Rydberg blockade on a 25-site patch of the triangular lattice, at detuning Δ = 3

25 atoms sit on a triangular grid of spacing 1 (dots are empty):
   1   2   3   4   5
 6   7   8   9  10  11
  12  13  14  15  16
 .  17  18  19  20   .
   .  21  22  23   .
 .   .  24  25   .   .
A radius of 1.9 blockades 99 pairs. No such pair may be doubly excited. In units of half the Rabi frequency, H = −Σ σˣᵢ − Δk on the allowed configurations, where k counts excited atoms and Δ = 3. Bound the lowest energy E₀.

Bounds, including those on Hψ/ψ, ⟨k⟩ and the cliques' levels, are rounded outwards (lower ones down, upper ones up). Widths come from the printed bounds.

Keeping the blockade only inside the cliques {1,2,6,7}, {3,8,9,14}, {4,5,10,11}, {12}, {13,17,18,21}, {15,16,19,20}, {22,23,24,25} enlarges the space, which can only lower the energy. Each clique is then a superatom whose drive grows as √size, with lowest level −(3 + √(9 + 4×4))/2 = −4 and −(3 + √(9 + 4×1))/2 > −3.303, so E₀ ≥ −6×4 − 3.303 = −27.303.

Off-diagonal elements are ≤ 0, so E₀ ≥ min Hψ/ψ for any ψ > 0 (Barta). The N(k) configurations with k excitations leave at most F(k) atoms free to be excited. Take ψ = 1.09ᵏ. Then Hψ/ψ (last column) is lowest for an excited set that leaves the most free:
k | N | such a set | its free atoms | F | −k/1.09 − 3k − 1.09F ≥
0 | 1 | {} | {1…25} | 25 | −27.25
1 | 25 | {1} | {3,4,5,9,10,11,13…25} | 19 | −24.63
2 | 201 | {1,3} | {5,11,13,15…25} | 14 | −23.1
3 | 639 | {1,3,5} | {13,15,17…25} | 11 | −23.75
4 | 784 | {1,3,5,13} | {15,20,22,23,24,25} | 6 | −22.21
5 | 369 | {2,4,12,14,16} | {21,23,24,25} | 4 | −23.95
6 | 54 | {2,4,12,14,16,21} | {23} | 1 | −24.6
7 | 1 | {2,4,12,14,16,21,23} | {} | 0 | −27.43
So this ψ gives E₀ ≥ −27.43. From above, ψ = 20ᵏ weights the rows by N×400ᵏ, mostly k = 6 (11.9%) and k = 7 (87.9%). The unrounded weights give ⟨k⟩ ≥ 6.877, so E₀ ≤ −(3 + 2/20)⟨k⟩ ≤ −21.31.

Now let ψ be any function of k. Barta gives E₀ ≥ −24.26 if every ratio r(k) = ψ(k+1)/ψ(k) has F(k)r(k) ≤ 24.26 − 3k − k/r(k−1). Rounding each down:
  r(0) = 24.26/25 → 0.97
  r(1) = (24.26 − 3 − 1/0.97)/19 → 1.064
  r(2) = (24.26 − 6 − 2/1.064)/14 → 1.17
  r(3) = (24.26 − 9 − 3/1.17)/11 → 1.154
  r(4) = (24.26 − 12 − 4/1.154)/6 → 1.465
  r(5) = (24.26 − 15 − 5/1.465)/4 → 1.461
  r(6) = (24.26 − 18 − 6/1.461)/1 → 2.153
and finally 24.26 − 21 − 7/2.153 ≈ 0.0087 ≥ 0. This is a tridiagonal eigenproblem with squared off-diagonals (k+1)F(k) = 25, 38, 42, 44, 30, 24, 7. Rayleigh's upper bound replaces F(k) by its mean (k+1)N(k+1)/N(k), giving 25, 2²×201/25 ≈ 32.2, 3²×639/201 ≈ 28.6, 4²×784/639 ≈ 19.6, 5²×369/784 ≈ 11.8, 6²×54/369 ≈ 5.27, 7²×1/54 ≈ 0.907.

Or each excited atom brings its own factor:
atoms | neighbours | factor | true occupation ≈
1, 5, 6, 11, 24, 25 | 1: {2,6,7,8,12} | 0.8 | 0.001
2, 4, 12, 16, 21, 23 | 2: {1,3,6,7,8,9,13} | 1.57 | 0.91
3, 17, 20 | 3: {2,4,7,8,9,10,14} | 0.8 | <0.0001
7, 10, 22 | 7: {1,2,3,6,8,12,13,14,17} | 0.8 | <0.0001
8, 9, 13, 15, 18, 19 | 8: {1,2,3,4,7,9,12,13,14,15,18} | 0.8 | <0.0001
14 | 14: {3,7,8,9,10,13,15,17,18,19,20,22} | 1.57 | 0.92
Of the 2074 configurations, none is worse than the first of these three:
  {1,3,5,13,15,22} excited, none free: −18 − 6/0.8 ≥ −25.500
  {1,3,5,13,15,24} excited, none free: −18 − 6/0.8 ≥ −25.500
  {1,3,5,15,17,24} excited, none free: −18 − 6/0.8 ≥ −25.500
So E₀ ≥ −25.500, against −27.43 with one factor.

Barta's and Rayleigh's bounds, each optimized separately, with parameters counted after symmetry and widths relative to the 2.13294 that driving provably gains below −21:
  ψ(k), from the two tridiagonal eigenvalues (7 parameters): [−24.2566, −21.3942], 134%
  a factor per excited atom (6 parameters): [−25.4607, −23.1320], 109%
  × a function of k (12 parameters): [−23.6170, −23.1321], 23%
  × a factor per free atom (18 parameters, 0.1 s): [−23.1489, −23.1329], 0.75%
  × pair factors at distance 2 in the blockade graph (42 parameters, 0.2 s): [−23.13372, −23.13294], 0.037%
  eigenvector (all 2074 configurations): [−23.13295, −23.13294]

Eigenvectors also give E₀ ≥ −21.5453 at Δ = 2.75 and −24.7411 at 3.25. By concavity in Δ, the ground state's ⟨k⟩ lies between 4(23.13294 − 21.5453) = 6.35056 and 4(24.7411 − 23.13294) = 6.43264. So a measurement finds the one maximum independent set with probability ≥ ⟨k⟩ − 6 ≥ 0.35056 (numerically 0.53).